Bounds from the relative motion of a pair: 2 spin-polarized electrons in a 3D trap at coupling 3

In the 3D continuum and in oscillator units, 2 spin-polarized electrons have H = Σ (pᵢ² + rᵢ²)/2 + Σ 3/rᵢⱼ, with one pair. Bound the lowest energy E.

Final and intermediate bounds are rounded outwards (lower ones down, upper ones up), with their coefficients rounded in the safe direction. Gaps come from the printed bounds.

1. Hall and Post's identity. Σ pᵢ² = ((Σ pᵢ)² + Σ (pᵢ − pⱼ)²)/2, and the same holds for positions. So H is the centre of mass, at 3/2, plus h = −∇² + r²/4 + 3/r. The pair is odd in r.

2. The pair. If φu > 0 and Q = r(h − ε)(φu)/φ ≥ 0, then h ≥ ε at that angular momentum, by Barta's inequality. The polynomial u is the series solution of Q = 0, cut off and rounded down.
Odd pairs are lowest at ℓ = 1.
ε = 3.92, φ = r·exp(−0.235r²): Q = −ru″ − (4 − 0.94r²)u′ + (3 − 1.57r + 0.0291r³)u.
Then u = 1 + 0.75r gives Q ≥ 0.68r − 0.473r² + 0.0291r³ + 0.0218r⁴ ≥ r(r − 2.29)²(0.1289 + 0.0218r), term by term.
Hence E ≥ 3/2 + 3.92 = 5.42.

3. A trial state. Fill the unit oscillator's orbitals, labelled by Cartesian quanta: (0,0,0) (1,0,0) for all spins parallel. The pair distribution follows from the form factors ⟨a|e^(ik·r)|b⟩, quoted without e^(−x/2), where x = k²/2. Each mode contributes the Laguerre polynomial Lₙ(y) on the diagonal, and the squared modulus (m!/n!)y^(n−m)[Lₘ^(n−m)(y)]² between m < n quanta, with y half the square of that component of k. The squared form factors between different orbitals average to x/3 for (0,0,0)(1,0,0).
Averaged over directions, the square of the diagonal form factors' sum is 4 − 4x/3 + x²/5.
Exchange removes the sum of all squared moduli, 2 + x²/5.
Halving the rest, Σ⟨e^(ik·rᵢⱼ)⟩ = (1 − 2x/3)e^(−x). By Fourier transformation, xʲe^(−x) adds to ⟨rˢ⟩ the Gaussian's value times (−s/2)(1 − s/2)…(j − 1 − s/2).
In Σ⟨1/rᵢⱼ⟩ the powers of x count as 1, 1/2 times √(2/π), which gives (1 − 1/3)·√(2/π) ≤ 0.53193.
No particle can lose a quantum, so the centre of mass is in its ground state, and the relative motion has the oscillator energy 1 + 3/2 = 5/2, half of it kinetic.

4. The upper bound. Stretching only the relative coordinates by t gives ⟨H⟩ ≤ 3/2 + 5/(4t²) + 5t²/4 + 1.5958/t. At t = 1.15, E ≤ 5.486.

Result: 5.42 ≤ E ≤ 5.486. The gap is 4.4% of the trial energy's rise above the free level, 5.486 − 4 = 1.486. The pair's numerical solution, which guided each ε, would raise 5.42 to 5.459 (uncertified).

Second case. 2 spin-polarized electrons have H = Σ (pᵢ² + rᵢ²)/2 + Σ 5/rᵢⱼ, with one pair.

1. Hall and Post's identity. Σ pᵢ² = ((Σ pᵢ)² + Σ (pᵢ − pⱼ)²)/2, and the same holds for positions. So H is the centre of mass, at 3/2, plus h = −∇² + r²/4 + 5/r. The pair is odd in r.

2. The pair.
Odd pairs are lowest at ℓ = 1.
ε = 4.70, φ = r·exp(−0.21r²): Q = −ru″ − (4 − 0.84r²)u′ + (5 − 2.6r + 0.0736r³)u.
Then u = 1 + 1.25r gives Q ≥ 3.65r − 2.2r² + 0.0736r³ + 0.092r⁴ ≥ r(r − 2.57)²(0.5464 + 0.092r), term by term.
ε = 4.807, φ = r·exp(−0.245r²): Q = −ru″ − (4 − 0.98r²)u′ + (5 − 2.357r + 0.0099r³)u.
Then u = 1 + 1.25r + 0.3893r² gives Q ≥ 0.22525r² − 0.14466r³ + 0.012375r⁴ + 0.0038540r⁵ ≥ r²(r − 2.626)²(0.032616 + 0.0038540r), term by term.
The first polynomial gives E ≥ 3/2 + 4.70 = 6.2, and the last E ≥ 3/2 + 4.807 = 6.307.

3. A trial state. As in the last case.

4. The upper bound. Stretching only the relative coordinates by t gives ⟨H⟩ ≤ 3/2 + 5/(4t²) + 5t²/4 + 2.6597/t. At t = 1.23, E ≤ 6.380.

Result: 6.307 ≤ E ≤ 6.380. Relative to the trial energy's rise above the free level, 6.380 − 4 = 2.38, the gaps are 7.6% (first polynomial) and 3.1% (last polynomial). The pair's numerical solution would raise 6.307 to 6.315 (uncertified).

Third case. 2 spin-polarized electrons have H = Σ (pᵢ² + rᵢ²)/2 + Σ 7/rᵢⱼ, with one pair.

1. Hall and Post's identity. Σ pᵢ² = ((Σ pᵢ)² + Σ (pᵢ − pⱼ)²)/2, and the same holds for positions. So H is the centre of mass, at 3/2, plus h = −∇² + r²/4 + 7/r. The pair is odd in r.

2. The pair.
Odd pairs are lowest at ℓ = 1.
ε = 5.40, φ = r·exp(−0.185r²): Q = −ru″ − (4 − 0.74r²)u′ + (7 − 3.55r + 0.1131r³)u.
Then u = 1 + 1.7r gives Q ≥ 0.2 + 8.35r − 4.78r² + 0.113r³ + 0.192r⁴ ≥ r(r − 2.692)²(1.1467 + 0.192r), term by term.
ε = 5.55, φ = r·exp(−0.225r²): Q = −ru″ − (4 − 0.9r²)u′ + (7 − 3.3r + 0.0475r³)u.
Then u = 1 + 1.75r + 0.895r² gives Q ≥ 2.065r² − 1.295r³ + 0.08312r⁴ + 0.04251r⁵ ≥ r²(r − 2.601)²(0.30425 + 0.04251r), term by term.
The first polynomial gives E ≥ 3/2 + 5.40 = 6.9, and the last E ≥ 3/2 + 5.55 = 7.05.

3. A trial state. As in the last case.

4. The upper bound. Stretching only the relative coordinates by t gives ⟨H⟩ ≤ 3/2 + 5/(4t²) + 5t²/4 + 3.7236/t. At t = 1.3, E ≤ 7.217.

Result: 7.05 ≤ E ≤ 7.217. Relative to the trial energy's rise above the free level, 7.217 − 4 = 3.217, the gaps are 9.9% (first polynomial) and 5.2% (last polynomial). The pair's numerical solution would raise 7.05 to 7.105 (uncertified).